A Delsarte–Yudin test of the axes through a Reed–Solomon code of length 7 and dimension 2 over GF(11) as a ground state of 1/(r² + 1) on ℝP⁶⁹

N = 121 undirected axes in ℝ⁷⁰ act as classical particles. Two at an angle θ have the distance r = sin θ. The energy E sums 1/(r² + 1) over all 7260 pairs, and E₀ is its minimum. The candidate is the axes through the values of all polynomials of degree below 2 over GF(11) at 7 fixed points, with each symbol replaced by a vertex of a regular simplex in ℝ¹⁰ centred at 0 and the whole vector normalized.

Bounds are rounded outwards (lower ones down, upper ones up). Unlike other decimals, differences from a bound (also as percentages) use its printed value.

Words that differ in w places have the inner product 1 − (11/70)w. Any 2 symbols determine a word, so inclusion–exclusion counts its partners as 70 at w = 6, 50 at w = 7. For axes these inner products are squared.

With t = cos²θ, a pair has f(t) = 1/(2 − t). The zonal polynomials of ℝP⁶⁹ are P₁ = (70t − 1)/69, P₂ = (1776t² − 144t + 1)/1633, P₃ = (146224t³ − 28120t² + 1110t − 5)/119209, … Decimals are calculated from unrounded values, and then rounded.
t | partners n | f | P₁ | P₂ | P₃
4/1225 | 70 | 1225/2446 | −9/805 | 0.00033603 | −1.4011×10⁻⁵
1/100 | 50 | 100/199 | −1/230 | −164/1020625 | 2.8808×10⁻⁵
So E/N = ½ Σ n f = 14647125/486754. The candidate's structure factors S_k = 1 + Σ n P_k are S₁ = 0, S₂ = 1.0155, S₃ = 1.0005, so it's a 1-design. Any configuration's S_k are sums of squares, and for h = Σ c_k P_k,
2E/N = 121c₀ − h(1) + Σ n (f − h) + Σ_(k≥1) c_k S_k.
A bound needs h ≤ f and c₁, c₂, … ≥ 0.

Interpolating f at its own 4/1225, 4/1225, 1/100, 1/100 gives Newton coefficients 1225/2446, 0.2508183301, 0.1260393618, 0.06333636273, and h = 0.5036483765 + 0.2569178776 P₁ + 0.1261275895 P₂ + 0.05163491947 P₃. It proves E₀/N ≥ 30.00156, and misses the candidate by (c₂S₂ + c₃S₃)/2 ≈ 0.0899.

With S₁ = 0 the 120 partners have the mean t = 17/2800, so Jensen's inequality suggests a tangent nearby. At t = 1/165, f = 165/329 and f′ = 27225/108241, so the tangent is h = 0.5035885531 + 0.2479288941 P₁. The slack f − h = (27225/108241)(t − 1/165)²/(2 − t) is nonnegative on [0, 1). Hence E₀/N ≥ (121c₀ − h(1))/2 ≈ (121 × 0.5035885531 − 81345/108241)/2, and
30.0913487 ≤ E₀/N ≤ 30.0914323.

These bounds differ by 8.36×10⁻⁵, which is 0.066% of the 0.127 saved over random positions. Of the slack, 41.3% comes from t = 4/1225 and 58.7% from t = 1/100.